Quantum free energy of scalar vibrations on the kagome lattice with second neighbours at T = 1/2

The infinite kagome lattice with second neighbours has sites A, B and C in each cell (r₁,r₂). The bonds are A–B, A–B(−1,0), A–B(0,−1), A–B(−1,1), A–C, A–C(−1,0), A–C(0,−1), A–C(1,−1), B–C, B–C(1,0), B–C(0,−1), B–C(1,−1) and their translates, where a bare letter means cell 0. Each site has one displacement u, with mass 4 on A and 1 on B, C and a pinning energy (1/2)u². Bonds have energy ½κ(u − u′)², with κ = 1 on every bond. With ħ and Boltzmann's constant 1, bound W, the excess of the quantum over the classical free energy per mode.

Bounds are rounded outwards (lower ones down, upper ones up), and the gaps between them come from the printed numbers.

W is the mean of g = T ln(sinh y/y), y = √x, over the eigenvalues x = ω² of D, the matrix of force constants with each row divided by the mass of its site. As a sum of T ln(1 + x/ν²) over Matsubara frequencies ν, g(x) has derivatives of alternating sign. The absolute entries of D map the site weights (1, 4, 4) to (41/4, 56, 56), at most 14 times as much, so x ≤ 14, and pinning gives x ≥ 1/4.

Site A has eight springs to mass 1, so Dᵢᵢ = 9/4 and (D²)ᵢᵢ = (9/4)² + 8×1/4 = 113/16.
Each of the two sites B and C has four springs to mass 4 and four springs to mass 1, so Dᵢᵢ = 9 and (D²)ᵢᵢ = 9² + 4×1/4 + 4×1 = 86.

For k = 0, 1, …, the moments mₖ = ⟨xᵏ⟩ begin 1, 27/4, 955/16, 37075/64, 1504779/256, 63014147/1024. The means of (14 − x)xᵏ begin 29/4, 557/16, 16405/64, 571421/256, 21253477/1024, 820975725/4096. Those of (x − 1/4)xᵏ begin 13/2, 58, 4515/8, 183463/32, 7688671/128, 330600295/512, and with both factors 33, 1981/8, 69377/32, 2585257/128.

A Gauss, Radau or Lobatto rule replaces the spectrum by a few weighted nodes with the same moments up to order K, fixing none, one or both ends of x's range as nodes. The others are the roots of a polynomial that is orthogonal under the weight which vanishes at those ends. The rule integrates a Hermite interpolant of g, whose remainder has one sign, so rules with a node at 1/4 give lower bounds and the others upper bounds.
K = 1: Lobatto gives (29/55) g(1/4) + (26/55) g(14) ≈ 0.0109 + 0.4085, so W ≥ 0.419.
   Gauss gives g(27/4), so W ≤ 0.473.
K = 2: Radau gives (113/451) g(1/4) + (338/451) g(116/13) ≈ 0.00518 + 0.44859, so W ≥ 0.4537.
   Radau gives (841/1067) g(557/116) + (226/1067) g(14) ≈ 0.27629 + 0.18305, so W ≤ 0.4594.
K = 3: Lobatto gives 0.1964 g(1/4) + 0.7003077 g(1981/264) + 0.1032812 g(14) ≈ 0.004058 + 0.362153 + 0.089257, so W ≥ 0.45546.
   Gauss, from the roots of 452x² − 5645x + 11125, gives 0.433345 g(2.45230) + 0.5666546 g(10.03664) ≈ 0.082273 + 0.373999, so W ≤ 0.45628.
K = 4: Radau, from the roots of 19484x² − 290059x + 896483, gives 0.123046 g(1/4) + 0.407219 g(4.37844) + 0.469735 g(10.5086) ≈ 0.002542 + 0.131458 + 0.321985, so W ≥ 0.45598.
   Radau, from the roots of 82748x² − 929203x + 1536171, gives 0.37075 g(2.0147) + 0.58646 g(9.2146) + 0.04279 g(14) ≈ 0.05853 + 0.36059 + 0.03698, so W ≤ 0.45610.
K = 5: Lobatto, from the roots of 2618084x² − 33191125x + 77056497, gives 0.078383 g(1/4) + 0.345977 g(3.06037) + 0.54472 g(9.6173) + 0.0309177 g(14) ≈ 0.001620 + 0.080660 + 0.347047 + 0.026719, so W ≥ 0.456046.
   Gauss, from the roots of 406144x³ − 8623708x² + 51120019x − 65610507, gives 0.3282938 g(1.765627) + 0.4378567 g(7.930554) + 0.2338495 g(11.53695) ≈ 0.045743 + 0.237325 + 0.172997, so W ≤ 0.456065.

Gaps are relative to the last row's midpoint, W ≈ 0.456.
K | W ≥ | W ≤ | gap/W
6 | 0.4560602 | 0.4560622 | 0.00044%
7 | 0.45606095 | 0.45606132 | 8.1×10⁻⁵%
These rules and 20 exact moments took 0.08 s. The Wigner–Kirkwood series begins 9/16 − 191/1152 + 7415/72576 − 501593/6451200 ≈ 0.4211. At K = 6, knowing only x ≤ 28 gives W ≤ 0.4560631, and having no ceiling W ≤ 0.4560645, which multiply the gap by 1.5 and 2.2. A floor of 0 in place of 1/4 gives W ≥ 0.4560600, which multiplies it by 1.1.

Doubling the mass of every A changes the moments to 1, 51/8, 11089/192, 289843/512, 70853281/12288, …, and K = 7 then gives 0.42871826 ≤ W′ ≤ 0.42871864. The reduced isotopic partition-function ratio r per A has ln r = 3(W − W′)/T, so 0.1640538 ≤ ln r ≤ 0.1640584, where Bigeleisen and Mayer's first-order formula gives 0.188.